Li₃He¹⁰⁺ as two crossed pairs: a lower bound from the local energy of a combination of Slater functions

An electron moves around these fixed nuclei, with positions (x, y, z) in bohr:
  1: charge 2 at (0.73, 0, 0.87)
  2: charge 3 at (0.13, 0.6, −0.57)
  3: charge 3 at (0.13, −0.6, −0.57)
  4: charge 3 at (−0.47, 0, 0.87)
E is the ground-state energy. In atomic units, without the constant repulsion between the nuclei, H = −∇²/2 + V, where V is the sum over the nuclei of −(charge)/(distance from the nucleus). Write Δ for ∇².
A variational calculation with many Gaussians gives E ≈ −10.76 (computed). The task is to prove a lower bound without a basis set.

Terms that are alike share a coefficient, and are written as sums:
  Σ is over all the nuclei
  Σ_A is over nucleus 1
  Σ_B is over nuclei 2 and 3
  Σ_C is over nucleus 4
  Σ_K is over the pair (1, 4), 1.2 apart
  Σ_L is over the pair (2, 3), 1.2 apart
  Σ_M is over the pairs (1, 2) and (1, 3), 1.7 apart
  Σ_N is over the pairs (2, 4) and (3, 4), 1.7 apart
  Σ_T is over the triple (1, 2, 3)
  Σ_U is over the triples (1, 2, 4) and (1, 3, 4)
Inside a sum, a, b and d are the electron's distances from the first, second and third nucleus. So |∇a| = 1 and Δa = 2/a, and c = ∇a·∇b is the cosine of the angle between the directions to the two nuclei. Also r² = x² + y² + z².

For a positive function P, which may have cusps but no kink across a surface, the local energy of φ = P is
  W = Hφ/φ = V − ΔP/(2P).
For any state ψ, integration by parts gives ⟨ψ|H − W|ψ⟩ = ∫|∇ψ − ψ∇φ/φ|²/2 ≥ 0, so E ≥ inf W (Barta's inequality). If P is a linear combination of fixed functions, W ≥ a given bound is one linear constraint on the coefficients for each point, so the best bound comes from linear programs, and needs no integrals. Only a few constraints are active. Adding a multiple of f to P changes W at the rate ((V − W)f − Δf/2)/P. The sum of these rates, weighted by the active constraints' Lagrange multipliers, is the rate at which the best bound starts to change, so it gives the coefficient's sign. The exception is an f that outgrows P far away, as a negative coefficient would then make P negative. Limits are for ε → 0⁺. Where W diverges, the constraint is that its leading coefficient is not negative, and the rates are those of that coefficient. The rates use the printed coefficients. Multipliers and optimized values are only computed. The multipliers add up to 1, apart from those where W diverges, and negligible ones are left out. “Proved” means that P > 0 and W ≥ the bound were verified for all configurations by interval arithmetic on boxes, with 1/r as a coordinate far away, and with each pole bounded through its coefficient. Proved bounds are rounded down, and the gaps and their percentages come from the bounds and E as printed.

Far away, W tends to −k²/2 if P falls off as exp(−kr), so the bound can only approach E if k ≤ √(−2E) ≈ 4.64. Start with equal orbitals on all the nuclei, P = Σ(exp(−4.3a)). At a nucleus, W has a pole with coefficient 4.3/P minus the charge. For one nucleus of each kind:
  nucleus 1: P ≈ 1.007, coefficient 2.270
  nucleus 2: P ≈ 1.007, coefficient 1.270
  nucleus 4: P ≈ 1.007, coefficient 1.270
No pole is negative, and E ≥ −16.5 is proved, which leaves a gap of 5.7 to the computed E. W is lowest at (0.06, 0, 0.1), 0.90 from nuclei 2 and 3, which is constraint (1).

Each new term comes from a scan of simple ones, with exponents and constants sized from the variational calculation. Every candidate in turn is added, with all the coefficients roughly optimized, and is set aside if that fails or makes them very large. One of the rest is picked by how close its bound comes to the computed E, with a penalty for a long formula. The other candidates shown are sampled afterwards, favouring those that gain, but leaving out any that beat it or nearly tie. Pairs of the candidates shown are tried too, though some may be skipped. A pair is kept only if it looks clearly better than those tried that include the term picked and have no tiny coefficient. The search also tries dropping a term that it added earlier. These tries are reported only when they are adopted.

Round 1. About 140 candidates are tried for a term βf, including these:
  f = Σ_K(exp(−2.15a − 2.15b)), Δf = Σ_K((−4.3/a − 4.3/b + 9.245(1 + c)) exp(−2.15a − 2.15b)).
  f = Σ_N(b² exp(−4.3a)), Δf = Σ_N((6 − 8.6b²/a + 18.49b² − 17.2bc) exp(−4.3a)). It outgrows P far away, so β ≥ 0.
  f = Σ_K((a + b)² exp(−2.15a − 2.15b)), Δf = Σ_K((4(a + b)/a − 4.3(a + b)²/a + 4(a + b)/b − 4.3(a + b)²/b + 4(1 + c) − 17.2(1 + c)(a + b) + 9.245(1 + c)(a + b)²) exp(−2.15a − 2.15b)). It outgrows P far away, so β ≥ 0.
  f = Σ_U(exp(−1.5a − 1.5b − 1.5d)).
  f = Σ_N(exp(−3.44a − 0.86b)), Δf = Σ_N((−6.88/a − 1.72/b + 0.7396(17 + 8c)) exp(−3.44a − 0.86b)).
  f = Σ_N((a + b) exp(−2.15a − 2.15b)), Δf = Σ_N((2/a − 4.3(a + b)/a + 2/b − 4.3(a + b)/b − 8.6(1 + c) + 9.245(1 + c)(a + b)) exp(−2.15a − 2.15b)). It outgrows P far away, so β ≥ 0.
  f = Σ_M((a + b) exp(−2.15a − 2.15b)), Δf = Σ_M((2/a − 4.3(a + b)/a + 2/b − 4.3(a + b)/b − 8.6(1 + c) + 9.245(1 + c)(a + b)) exp(−2.15a − 2.15b)). It outgrows P far away, so β ≥ 0.
With all the coefficients optimized again:
  f | rate at (1) | best β | bound
  Σ_K(exp(−2.15a − 2.15b)) | 0.68 | 4.0 | −16.0
  Σ_N(b² exp(−4.3a)) | −4.7 | no gain (meaning under about 1% of what is left to gain)
  Σ_K((a + b)² exp(−2.15a − 2.15b)) | 4.8 | 4.7 | −15.2
  Σ_U(exp(−1.5a − 1.5b − 1.5d)) | 3.1 | 32 | −14.8
  Σ_N(exp(−3.44a − 0.86b)) | 2.8 | 11 | −14.5
  Σ_N((a + b) exp(−2.15a − 2.15b)) | 7.2 | 9.6 | −13.2
  Σ_M((a + b) exp(−2.15a − 2.15b)) | 5.9 | 5.7 | −13.5
Keep Σ_N((a + b) exp(−2.15a − 2.15b)), so that P = Σ(exp(−4.3a)) + β Σ_N((a + b) exp(−2.15a − 2.15b)).
With β = 9, E ≥ −13.3 is proved, which leaves a gap of 2.5.
At the optimum, the active constraints are:
  (1) (0.24, 0, −0.73), 0.63 from nuclei 2 and 3: multiplier 1
  (2) (ε − 0.47, 0, 0.87), on nucleus 4: the coefficient of 1/ε in W, multiplier 0.83

Round 2. About 140 candidates are tried for a term γf, including these:
  f = Σ_B(a³ exp(−4.3a)), Δf = Σ_B((12a − 34.4a² + 18.49a³) exp(−4.3a)). It outgrows P far away, so γ ≥ 0.
  f = Σ_T((a + b + d) exp(−1.5a − 1.5b − 1.5d)).
  f = Σ_N(exp(−0.86a − 3.44b)), Δf = Σ_N((−1.72/a − 6.88/b + 0.7396(17 + 8c)) exp(−0.86a − 3.44b)).
  f = Σ_N((a − b) exp(−4.3a)), Δf = Σ_N((2/a − 8.6(a − b)/a − 2/b + 8.6(c − 1) + 18.49(a − b)) exp(−4.3a)).
  f = Σ_L(exp(−2.15a − 2.15b)), Δf = Σ_L((−4.3/a − 4.3/b + 9.245(1 + c)) exp(−2.15a − 2.15b)).
With all the coefficients optimized again:
  f | rates at (1), (2) | weighted sum | best γ | bound
  Σ_B(a³ exp(−4.3a)) | 0.32, −0.012 | 0.31 | 0.44 | −13.09
  Σ_T((a + b + d) exp(−1.5a − 1.5b − 1.5d)) | 0.36, −0.0083 | 0.35 | 5.1 | −12.38
  Σ_N(exp(−0.86a − 3.44b)) | −0.022, 0.10 | 0.061 | 2.0 | −13.08
  Σ_N((a − b) exp(−4.3a)) | 1.3, −0.0034 | 1.3 | 0.15 | −13.00
  Σ_L(exp(−2.15a − 2.15b)) | 1.1, −0.0013 | 1.1 | 1.1 | −12.31
Keep Σ_L(exp(−2.15a − 2.15b)), so that P = Σ(exp(−4.3a)) + β Σ_N((a + b) exp(−2.15a − 2.15b)) + γ Σ_L(exp(−2.15a − 2.15b)).
With γ = 1 and β = 9, E ≥ −12.33 is proved, which leaves a gap of 1.6.

Round 3. So far k = 4.3. Try other values in P = Σ(exp(−ka)) + β Σ_N((a + b) exp(−0.5ka − 0.5kb)) + γ Σ_L(exp(−0.5ka − 0.5kb)), optimizing the coefficients for each:
  k = 3.3: −12.45
  k = 3.7: −11.96
  k = 4: −12.04
  k = 4.3: −12.31
  k = 4.6: −12.75
Keep k = 3.7, so that P = Σ(exp(−3.7a)) + β Σ_N((a + b) exp(−1.85a − 1.85b)) + γ Σ_L(exp(−1.85a − 1.85b)).
With γ = 1 and β = 2.3, E ≥ −11.99 is proved, which leaves a gap of 1.2.
At the optimum, the active constraints are:
  (1) (0.17, 0, 0.82), 0.56 from nucleus 1: multiplier 0.64
  (2) (0.12, 0.46, −0.42), 0.21 from nucleus 2: multiplier 0.36

Round 4. About 140 candidates are tried for a term δf, including these:
  f = Σ_M(exp(−3.7b)/(0.5 + a)), Δf = Σ_M((−7.4/(b(0.5 + a)) + 13.69/(0.5 + a) − 2/(a(0.5 + a)²) + 7.4c/(0.5 + a)² + 2/(0.5 + a)³) exp(−3.7b)).
  f = z exp(−3.7√(1 + r²))/(1 + r²), Δf = (−18.5z/((1 + r²)√(1 + r²)) − 10z/(1 + r²)² + 13.69r²z/(1 + r²)² + 18.5r²z/((1 + r²)²√(1 + r²)) + 8r²z/(1 + r²)³) exp(−3.7√(1 + r²)).
  f = x² exp(−6√(1 + r²)), Δf = (2 + 36r²x²/(1 + r²) + 6r²x²/((1 + r²)√(1 + r²)) − 42x²/√(1 + r²)) exp(−6√(1 + r²)).
  f = Σ_M((a − b) exp(−3.7a)), Δf = Σ_M((2/a − 7.4(a − b)/a − 2/b + 7.4(c − 1) + 13.69(a − b)) exp(−3.7a)).
  f = Σ_U(exp(−1.3a − 1.3b − 1.3d)).
  f = Σ_N(exp(−3.7b)/(0.5 + a)), Δf = Σ_N((−7.4/(b(0.5 + a)) + 13.69/(0.5 + a) − 2/(a(0.5 + a)²) + 7.4c/(0.5 + a)² + 2/(0.5 + a)³) exp(−3.7b)).
  f = Σ_B(exp(−3.7a)), Δf = Σ_B((13.69 − 7.4/a) exp(−3.7a)).
With all the coefficients optimized again:
  f | rates at (1), (2) | weighted sum | best δ | bound
  Σ_M(exp(−3.7b)/(0.5 + a)) | −0.058, 0.99 | 0.32 | no gain
  z exp(−3.7√(1 + r²))/(1 + r²) | 0.029, 0.011 | 0.023 | 5.9 | −11.90
  x² exp(−6√(1 + r²)) | −0.00076, −0.00097 | −0.00084 | −35 | −11.93
  Σ_M((a − b) exp(−3.7a)) | 2.1, −0.041 | 1.3 | 0.20 | −11.72
  Σ_U(exp(−1.3a − 1.3b − 1.3d)) | 0.62, −0.095 | 0.36 | 3.6 | −11.64
  Σ_N(exp(−3.7b)/(0.5 + a)) | −0.25, −0.069 | −0.18 | no gain
  Σ_B(exp(−3.7a)) | −0.082, 1.1 | 0.34 | no gain
Keep Σ_U(exp(−1.3a − 1.3b − 1.3d)), so that P = Σ(exp(−3.7a)) + β Σ_N((a + b) exp(−1.85a − 1.85b)) + γ Σ_L(exp(−1.85a − 1.85b)) + δ Σ_U(exp(−1.3a − 1.3b − 1.3d)).
With δ = 4, γ = 3 and β = 0.2, E ≥ −11.65 is proved, which leaves a gap of 0.89.
At the optimum, the active constraint is:
  (1) (0.06, 0.53, −0.25), 0.33 from nucleus 2: multiplier 1

Round 5. The term Σ_N((a + b) exp(−1.85a − 1.85b)) now adds little, as the others alone can reach −11.64.
Drop it, so that P = Σ(exp(−3.7a)) + γ Σ_L(exp(−1.85a − 1.85b)) + δ Σ_U(exp(−1.3a − 1.3b − 1.3d)).
With δ = 5 and γ = 3, E ≥ −11.66 is proved, which leaves a gap of 0.90.
At the optimum, the active constraint is:
  (1) (0.01, 0.53, −0.26), 0.34 from nucleus 2: multiplier 1

Round 6. About 140 candidates are tried for a term βf, including these:
  f = Σ_L(ab exp(−3a − 3b)), Δf = Σ_L((2a/b + 2b/a − 6a(2 + c) − 6b(2 + c) + 2c + 18ab(1 + c)) exp(−3a − 3b)).
  f = Σ_N(exp(−2.96a − 0.74b)), Δf = Σ_N((−5.92/a − 1.48/b + 0.5476(17 + 8c)) exp(−2.96a − 0.74b)).
  f = Σ_A(exp(−3.7a)), Δf = Σ_A((13.69 − 7.4/a) exp(−3.7a)).
  f = x exp(−6√(1 + r²)), Δf = (36r²x/(1 + r²) + 6r²x/((1 + r²)√(1 + r²)) − 30x/√(1 + r²)) exp(−6√(1 + r²)).
  f = x exp(−6√(0.2 + r²)), Δf = (36r²x/(0.2 + r²) + 6r²x/((0.2 + r²)√(0.2 + r²)) − 30x/√(0.2 + r²)) exp(−6√(0.2 + r²)).
With all the coefficients optimized again:
  f | rate at (1) | best β | bound
  Σ_L(ab exp(−3a − 3b)) | 0.0069 | 5.2 | −11.61
  Σ_N(exp(−2.96a − 0.74b)) | 0.66 | 0.62 | −11.39
  Σ_A(exp(−3.7a)) | −0.061 | −0.88 | −11.59
  x exp(−6√(1 + r²)) | 0.000066 | no gain
  x exp(−6√(0.2 + r²)) | 0.00056 | no gain
Keep Σ_N(exp(−2.96a − 0.74b)), so that P = Σ(exp(−3.7a)) + γ Σ_L(exp(−1.85a − 1.85b)) + δ Σ_U(exp(−1.3a − 1.3b − 1.3d)) + β Σ_N(exp(−2.96a − 0.74b)).
With β = 0.6, δ = 5 and γ = 2.6, E ≥ −11.41 is proved, which leaves a gap of 0.65.
At the optimum, the active constraints are:
  (1) (−0.53, 0, 0.54), 0.34 from nucleus 4: multiplier 0.63
  (2) (0.36, 0.41, −0.29), 0.41 from nucleus 2: multiplier 0.37

Round 7. About 140 candidates are tried for a term ηf, including these:
  f = Σ_K(a exp(−3.7b)), Δf = Σ_K((2/a − 7.4a/b + 13.69a − 7.4c) exp(−3.7b)). It outgrows P far away, so η ≥ 0.
  f = Σ_C(a² exp(−3.7a)), Δf = Σ_C((6 − 22.2a + 13.69a²) exp(−3.7a)). It outgrows P far away, so η ≥ 0.
  f = Σ_N(exp(−0.74a − 2.96b)), Δf = Σ_N((−1.48/a − 5.92/b + 0.5476(17 + 8c)) exp(−0.74a − 2.96b)).
  f = Σ_N((a − b) exp(−3.7a)), Δf = Σ_N((2/a − 7.4(a − b)/a − 2/b + 7.4(c − 1) + 13.69(a − b)) exp(−3.7a)).
  f = Σ_K(exp(−3a − 3b)), Δf = Σ_K((−6/a − 6/b + 18 + 18c) exp(−3a − 3b)).
  f = Σ_K(b² exp(−3.7a)), Δf = Σ_K((6 − 7.4b²/a + 13.69b² − 14.8bc) exp(−3.7a)). It outgrows P far away, so η ≥ 0.
  f = Σ_L((a + b)² exp(−1.85a − 1.85b)), Δf = Σ_L((4(a + b)/a − 3.7(a + b)²/a + 4(a + b)/b − 3.7(a + b)²/b + 4(1 + c) − 14.8(1 + c)(a + b) + 6.845(1 + c)(a + b)²) exp(−1.85a − 1.85b)). It outgrows P far away, so η ≥ 0.
With all the coefficients optimized again:
  f | rates at (1), (2) | weighted sum | best η | bound
  Σ_K(a exp(−3.7b)) | 1.1, −0.048 | 0.68 | 0.073 | −11.36
  Σ_C(a² exp(−3.7a)) | −0.23, −0.046 | −0.16 | no gain
  Σ_N(exp(−0.74a − 2.96b)) | 1.4, −0.080 | 0.85 | 0.17 | −11.27
  Σ_N((a − b) exp(−3.7a)) | 0.0059, 1.4 | 0.52 | 0.084 | −11.35
  Σ_K(exp(−3a − 3b)) | −0.068, −0.0052 | −0.045 | −0.51 | −11.37
  Σ_K(b² exp(−3.7a)) | −0.043, −0.14 | −0.079 | no gain
  Σ_L((a + b)² exp(−1.85a − 1.85b)) | −0.28, −0.015 | −0.18 | no gain
Keep Σ_N(exp(−0.74a − 2.96b)), so that P = Σ(exp(−3.7a)) + γ Σ_L(exp(−1.85a − 1.85b)) + δ Σ_U(exp(−1.3a − 1.3b − 1.3d)) + β Σ_N(exp(−2.96a − 0.74b)) + η Σ_N(exp(−0.74a − 2.96b)).
With η = 0.2, β = 1.3, δ = 5 and γ = 3.1, E ≥ −11.28 is proved, which leaves a gap of 0.52.

So far, P = Σ(exp(−3.7a)) + 3.1 Σ_L(exp(−1.85a − 1.85b)) + 5 Σ_U(exp(−1.3a − 1.3b − 1.3d)) + 1.3 Σ_N(exp(−2.96a − 0.74b)) + 0.2 Σ_N(exp(−0.74a − 2.96b))
gives E ≥ −11.28. The gap is 4.8% of the binding energy, −E.

The search went further. Those steps are left out, as each gained little or was not proved, but they did lead to a better bound. The best one proved is E ≥ −11.18, which leaves a gap of 0.42, and comes from
  P = Σ(exp(−3.7a)) + 3.5 Σ_L(exp(−1.85a − 1.85b)) + 3.7 Σ_U(exp(−1.3a − 1.3b − 1.3d)) + 1.4 Σ_N(exp(−2.96a − 0.74b)) + 0.4 Σ_N(exp(−0.74a − 2.96b)) − 1.3 Σ_M(exp(−3.7a)/(2 + b)) − 7z² exp(−3.7√(1 + r²))/(1 + r²).